Bounds along a uniform stretch of LiHeH₂⁵⁺ (line)

Two electrons move in the continuum around fixed nuclei: H(1), Li, He and H(2) lie on a line in that order, with spacing R. In atomic units Ĥ = h₁ + h₂ + 1/r₁₂ + 13.8333…/R, with h = −∇²/2 − 1/r_H(1) − 3/r_Li − 2/r_He − 1/r_H(2), and the last term of Ĥ is the Coulomb energy among the centres. A third electron is also added, with its own h and repulsions. The point group is C∞v, of whose rotations about the z axis only multiples of 45° are used to sort the states. Enclose the lowest singlet, triplet, doublet and quartet at R = 0.8, 1.25 and 2.5, and the two-electron levels between those sizes.

Bounds are rounded outwards (lower ones down, upper ones up), with a²L rounded down and the tangents' coefficients up. Gaps come from the printed numbers.

Certified lower bounds on the lowest few levels of h are:

R | 1σ | 2σ | 3σ | 1π
0.8 | −9.019 | −6.060 | −3.926 | −4.086
1.25 | −7.359 | −5.253 | −3.455 | −3.404
2.5 | −5.907 | −3.822 | −2.571 | −2.449

The electrons' repulsion is positive, so filling those levels gives a lower bound, called bare. Bazley's bound restores part of the repulsion, by the Cauchy–Schwarz inequality 1/r₁₂ ≥ (Q r₁₂ Q)⁻¹ on a set Q of orbital pairs. Correlated Gaussians give the upper bound. If that lies below Bazley's bound ρ on the next level of the same symmetry (or a later one, if several are treated together), their residual, weighted by the inverse kinetic energy, gives a third lower bound (Temple and Lehmann). The lowest singlet has no node and so is totally symmetric, while for other spins the lower bounds are taken over every symmetry and Gaussians are tried in the likeliest. The leading configurations' weights are uncertified. These first tables omit the Coulomb energy among the centres, and give in brackets the gap to the upper bound as a share of the trial function's mean electron repulsion W.

R | lowest singlet found | W | bare | Bazley | ρ | best enclosure
0.8 | ¹Σ⁺ (1σ)² 97% | 1.593 | −18.038 | −16.434 (7.5%) | −13.768 | [−16.3146805, −16.3146230] (0.0036%)
1.25 | ¹Σ⁺ (1σ)² 94%, 1σ 2σ 4% | 1.437 | −14.718 | −13.209 (8.4%) | −11.647 | [−13.0890303, −13.0889661] (0.0045%)
2.5 | ¹Σ⁺ (1σ)² 96% | 1.553 | −11.814 | −10.246 (10%) | −9.307 | [−10.0895425, −10.0895297] (0.00082%)

R | lowest triplet found | W | bare | Bazley | ρ | best enclosure
0.8 | ³Σ⁺ 1σ 2σ 99% | 0.926 | −15.079 | −14.147 (2.8%) | −12.175 | [−14.121667, −14.121516] (0.016%)
1.25 | ³Σ⁺ 1σ 2σ 99% | 0.734 | −12.612 | −11.870 (3.1%) | −10.128 | [−11.8471694, −11.8470842] (0.012%)
2.5 | ³Σ⁺ 1σ 2σ over 99% | 0.410 | −9.729 | −9.315 (2.7%) | −7.89 | [−9.3040993, −9.3040811] (0.0044%)

R | lowest doublet found | W | bare | Bazley | ρ | best enclosure
0.8 | ²Σ⁺ | 3.528 | −24.098 | −20.482 (5.5%) | −18.825 | [−20.3110, −20.2881] (0.65%)
1.25 | ²Σ⁺ | 3.003 | −19.971 | −16.887 (6.0%) | −15.351 | [−16.7199, −16.7059] (0.47%)
2.5 | ²Σ⁺ | 2.369 | −15.636 | −13.245 (7.0%) | −11.889 | [−13.08017, −13.07842] (0.074%)

R | lowest quartet found | W | bare | Bazley | ρ | best enclosure
0.8 | ⁴Σ⁺ | 2.250 | −19.165 | −16.677 (2.3%) | −15.92 | [−16.6758, −16.6259] (2.2%)
1.25 | ⁴Σ⁺ | 1.851 | −16.067 | −14.148 (2.3%) | −13.713 | [−14.148, −14.1048] (2.3%)
2.5 | ⁴Σ⁺ | 1.139 | −12.300 | −11.013 (2.1%) | −10.67 (above two levels) | [−11.013, −10.989] (2.1%)

R | triplet − singlet with Bazley's bounds | with the best
0.8 | [2.1676230, 2.312484] | [2.1929560, 2.1931645]
1.25 | [1.2189661, 1.3619158] | [1.2417967, 1.2419461]
2.5 | [0.7745297, 0.9419189] | [0.7854304, 0.7854614]

Scaling lengths by R turns R²Ĥ into a kinetic energy plus R times a fixed potential, so for the total energy R²E is concave. At each size a, adding the centres' unrounded energy gives totals L ≤ E ≤ U. Chords of a²L bound R²E from below, and the trial function, of kinetic energy T, gives the tangent a²T + a(U − T)R from above. U is raised by 0.0001, which covers the rounding of T for R ≥ a/2.

a | singlet [L, U] | T | a²L | tangent | halfway to the next size
0.8 | [0.9769, 0.9772] | 7.9788 | 0.6252 | 5.1065 − 5.6012R | E(1.025) ∈ [−1.21, −0.60]
1.25 | [−2.0224, −2.0221] | 7.0226 | −3.1600 | 10.9729 − 11.3058R | E(1.875) ∈ [−4.5, −2.9]
2.5 | [−4.5563, −4.5560] | 7.2312 | −28.4769 | 45.1950 − 29.4680R | —

a | triplet [L, U] | T | a²L | tangent | halfway to the next size
0.8 | [3.1699, 3.1703] | 8.5086 | 2.0287 | 5.4456 − 4.2706R | E(1.025) ∈ [0.38, 1.01]
1.25 | [−0.7806, −0.7803] | 7.3052 | −1.2197 | 11.4144 − 10.1068R | E(1.875) ∈ [−3.6, −2.1]
2.5 | [−3.7708, −3.7706] | 6.5179 | −23.5675 | 40.7369 − 25.7212R | —